Building Bazley's bound for ¹A′, ³A′ and ³A″ in BeHeH⁵⁺ (equilateral triangle, R = 2 bohr)

Two electrons move in the continuum around fixed nuclei: Be, He and H form an equilateral triangle of side R, where R = 2. In atomic units Ĥ = h₁ + h₂ + 1/r₁₂, with h = −∇²/2 − 4/r_Be − 2/r_He − 1/r_H. Energies omit the nuclear repulsion, 2/2 + 4/2 + 8/2 = 7. The point group is Cs, with Be at (0.76, 0, 0), He at (−1.13, 0.65, 0) and H at (−0.76, −1.31, 0). In each of the sectors ¹A′ (totally symmetric), ³A′ and ³A″ (transforming like z), the levels are E₀ ≤ E₁ ≤ …, with each multiplet counted once. Which configurations carry the lower bound on E₀?

Bounds are rounded outwards (lower ones down, upper ones up). Gaps and percentages come from the printed numbers.

The states of h below −2.05 are counted by the eigenvalues above 1 of its Birman–Schwinger kernel. Expanding that in 1518 Sturmians, with a bound on the rest, shows that eigenvalue number 12 is at most 0.962, so there are only 11: 8×a′ + 3×a″. Gaussian orbitals |i⟩ approximate those, and 7×a′ + 2×a″ more, marked °, allow for correlation. Bounds on their residuals prove h ≥ Σ eᵢ|i⟩⟨i| − 2.05(1 − P), where P projects on all 20. These are the main ones used below, with their radius about the centre of charge, their mean inverse distance from each kind of centre (which shows where they sit) and their e:

orbital | √⟨r²⟩ | ⟨1/r_Be⟩ | ⟨1/r_He⟩ | ⟨1/r_H⟩ | e
1a′ | 0.861 | 4.00 | 0.50 | 0.50 | −9.508
2a′ | 1.31 | 0.66 | 1.74 | 0.58 | −4.674
3a′ | 1.38 | 0.87 | 0.71 | 0.91 | −3.698
1a″ | 1.39 | 1.01 | 0.52 | 0.50 | −3.441
4a′ | 1.4 | 1.00 | 0.97 | 0.46 | −3.308
5a′ | 1.8 | 1.05 | 0.39 | 0.40 | −3.131
6a′ | 1.8 | 0.72 | 0.55 | 0.99 | −2.729
2a″ | 1.9 | 0.60 | 0.67 | 0.48 | −2.423
7a′ | 2.1 | 0.54 | 0.61 | 0.59 | −2.287
8a′ | 2.4 | 0.48 | 0.56 | 0.46 | −2.147
4a″° | 1.6 | 1.03 | 0.60 | 0.48 | −1.652
10a′° | 1.7 | 0.87 | 1.48 | 0.51 | −1.460
12a′° | 1.8 | 1.75 | 0.94 | 0.55 | −1.155
5a″° | 1.5 | 1.61 | 0.56 | 0.48 | −0.754
14a′° | 1.7 | 1.46 | 0.71 | 1.01 | −0.693
15a′° | 1.7 | 1.82 | 1.91 | 0.58 | −0.306

Without repulsion a configuration has its bare energy, the sum of its e. A state with an electron outside P is only known to lie above −9.508 − 2.05 = −11.558, a ceiling on every bound from these orbitals. Bazley's projection restores part of the repulsion: by Cauchy–Schwarz, 1/r₁₂ is at least the operator that is (Q r₁₂ Q)⁻¹ on a set Q of configurations and 0 elsewhere, so that replacement lowers every level. A bound is set either by an eigenvalue of the matrix inside Q or by something left outside. Q starts from the lowest configuration. Each later step adds the lowest one outside if that holds the bound down, and otherwise the one that gains most at that step. The first few give a certificate: with their bare energies D on a diagonal and a rounded matrix M ≥ Q r₁₂ Q, completing squares in D + M⁻¹ − x leaves as many negative ones as there are eigenvalues below x. That is done with the exact M⁻¹ and shown rounded, without terms under 0.0005, and rounding M and x can leave it a little below the table's row for the same configurations. The conclusions use each table's last row, and not these short certificates.

¹A′ has 15·16/2 (a′⊗a′) + 5·6/2 (a″⊗a″) = 135 configurations. From above, 128 correlated Gaussians give −16.6685, which leaves 2.3475 to recover from bare (1a′)².

added to Q | its bare energy | bound set by | E₀ ≥ | recovered
(1a′)² | −9.508 − 9.508 = −19.016 | Q's matrix | −17.191 | 77.7%
1a′ 5a′ | −9.508 − 3.131 = −12.639 | Q's matrix | −17.159 | 79.1%
1a′ 12a′° | −9.508 − 1.155 = −10.663 | Q's matrix | −17.130 | 80.3%
1a′ 15a′° | −9.508 − 0.306 = −9.814 | Q's matrix | −17.099 | 81.7%
1a′ 14a′° | −9.508 − 0.693 = −10.201 | Q's matrix | −17.067 | 83.0%
1a′ 4a′ | −9.508 − 3.308 = −12.816 | Q's matrix | −17.052 | 83.7%
1a′ 2a′ | −9.508 − 4.674 = −14.182 | Q's matrix | −17.038 | 84.3%
all 135 |  | Q's matrix | −16.905 | 89.9%

For the first three, with x = −17.135:

rows of M | rows of M⁻¹, to four decimals | diagonal of D + M⁻¹ − x
0.549  −0.122  −0.091 | 1.8931  0.2081  0.1532 | 0.0121
−0.122  1.358  −0.337 | 0.2081  0.8004  0.1825 | 5.2964
−0.091  −0.337  1.582 | 0.1532  0.1825  0.6798 | 7.1518

The quadratic form is about 7.152(v₃ + 0.021v₁ + 0.026v₂)² + 5.292(v₂ + 0.039v₁)² + 0.0010v₁². Outside Q nothing is below 1a′ 2a′ at −14.182, so E₀ ≥ −17.135, against the table's −17.130.

³A′ has 15·14/2 (a′⊗a′) + 5·4/2 (a″⊗a″) = 115 configurations. From above, 256 correlated Gaussians give −13.5885, which leaves 0.5935 to recover from bare 1a′ 2a′.

added to Q | its bare energy | bound set by | E₀ ≥ | recovered
1a′ 2a′ | −9.508 − 4.674 = −14.182 | Q's matrix | −13.636 | 92.0%
1a′ 4a′ | −9.508 − 3.308 = −12.816 | Q's matrix | −13.622 | 94.4%
1a′ 8a′ | −9.508 − 2.147 = −11.655 | Q's matrix | −13.620 | 94.7%
1a′ 6a′ | −9.508 − 2.729 = −12.237 | Q's matrix | −13.618 | 95.0%
1a′ 10a′° | −9.508 − 1.460 = −10.968 | Q's matrix | −13.615 | 95.5%
1a′ 15a′° | −9.508 − 0.306 = −9.814 | Q's matrix | −13.613 | 95.9%
1a′ 7a′ | −9.508 − 2.287 = −11.795 | Q's matrix | −13.611 | 96.2%
all 115 |  | Q's matrix | −13.596 | 98.7%

For the first three, with x = −13.621:

rows of M | rows of M⁻¹, to four decimals | diagonal of D + M⁻¹ − x
1.831  −0.350  −0.166 | 0.5749  0.1337  0.0349 | 0.0139
−0.350  1.489  0.059 | 0.1337  0.7033  −0.0077 | 1.5083
−0.166  0.059  2.510 | 0.0349  −0.0077  0.4009 | 2.3669

The quadratic form is about 2.367(v₃ + 0.015v₁ − 0.003v₂)² + 1.508(v₂ + 0.089v₁)² + 0.0015v₁². Outside Q nothing is below 1a′ 3a′ at −13.206, so E₀ ≥ −13.621, against the table's −13.620.

³A″ has 15·5 (a′⊗a″) = 75 configurations. From above, 256 correlated Gaussians give −12.1045, which leaves 0.8445 to recover from bare 1a′ 1a″.

added to Q | its bare energy | bound set by | E₀ ≥ | recovered
1a′ 1a″ | −9.508 − 3.441 = −12.949 | Q's matrix | −12.193 | 89.5%
1a′ 4a″° | −9.508 − 1.652 = −11.160 | Q's matrix | −12.171 | 92.1%
1a′ 5a″° | −9.508 − 0.754 = −10.262 | Q's matrix | −12.162 | 93.2%
1a′ 2a″ | −9.508 − 2.423 = −11.931 | Q's matrix | −12.152 | 94.4%
1a″ 5a′ | −3.441 − 3.131 = −6.572 | Q's matrix | −12.148 | 94.8%
5a′ 4a″° | −3.131 − 1.652 = −4.783 | Q's matrix | −12.147 | 95.0%
1a″ 12a′° | −3.441 − 1.155 = −4.596 | Q's matrix | −12.146 | 95.1%
all 75 |  | Q's matrix | −12.128 | 97.2%

For the first three, with x = −12.163:

rows of M | rows of M⁻¹, to four decimals | diagonal of D + M⁻¹ − x
1.324  −0.311  −0.130 | 0.8113  0.1888  0.1187 | 0.0253
−0.311  1.519  −0.291 | 0.1888  0.7306  0.1754 | 1.7336
−0.130  −0.291  1.352 | 0.1187  0.1754  0.7888 | 2.6898

The quadratic form is about 2.690(v₃ + 0.044v₁ + 0.065v₂)² + 1.722(v₂ + 0.105v₁)² + 0.0010v₁². Outside Q nothing is below 1a′ 2a″ at −11.931, so E₀ ≥ −12.163, against the table's −12.162.

Taking out of the full Q every configuration with an orbital of one symmetry lowers the bounds by:

orbitals | ¹A′ | ³A′ | ³A″
a′ | 2.111 (to bare (1a′)²) | 0.586 (to bare 1a′ 2a′) | 0.821 (to bare 1a′ 1a″)
a″ | 0.022 | 0.001 | 0.821 (to bare 1a′ 1a″)

The full bounds took 12 s. In the vector that attains each (uncertified), the slack comes from the projected repulsion and from replacing h by e. Those two parts reach from the unrounded bound up to that vector's own true energy, and so need not add up to the gap to the Gaussians' upper bound. That gap is also given relative to the ionization energy (the ion's ground energy, from a separate trial function, less this level's upper bound: −9.504 + 16.668 = 7.164 for ¹A′, −9.504 + 13.588 = 4.084 for ³A′, −9.504 + 12.104 = 2.600 for ³A″).

sector | leading weights | true − projected repulsion | ⟨h₁ + h₂⟩ − bare | gap
¹A′ | (1a′)² 0.989, 1a′ 5a′ 0.0028 | 2.2702 − 2.0326 = 0.2376 | 0.0225 | 0.2365 (3.3%)
³A′ | 1a′ 2a′ 0.985, 1a′ 4a′ 0.0093, 1a′ 3a′ 0.0034 | 0.5665 − 0.5642 = 0.0023 | 0.0057 | 0.0075 (0.18%)
³A″ | 1a′ 1a″ 0.951, 1a′ 2a″ 0.033, 1a′ 4a″° 0.012 | 0.7751 − 0.7568 = 0.0183 | 0.0263 | 0.0235 (0.90%)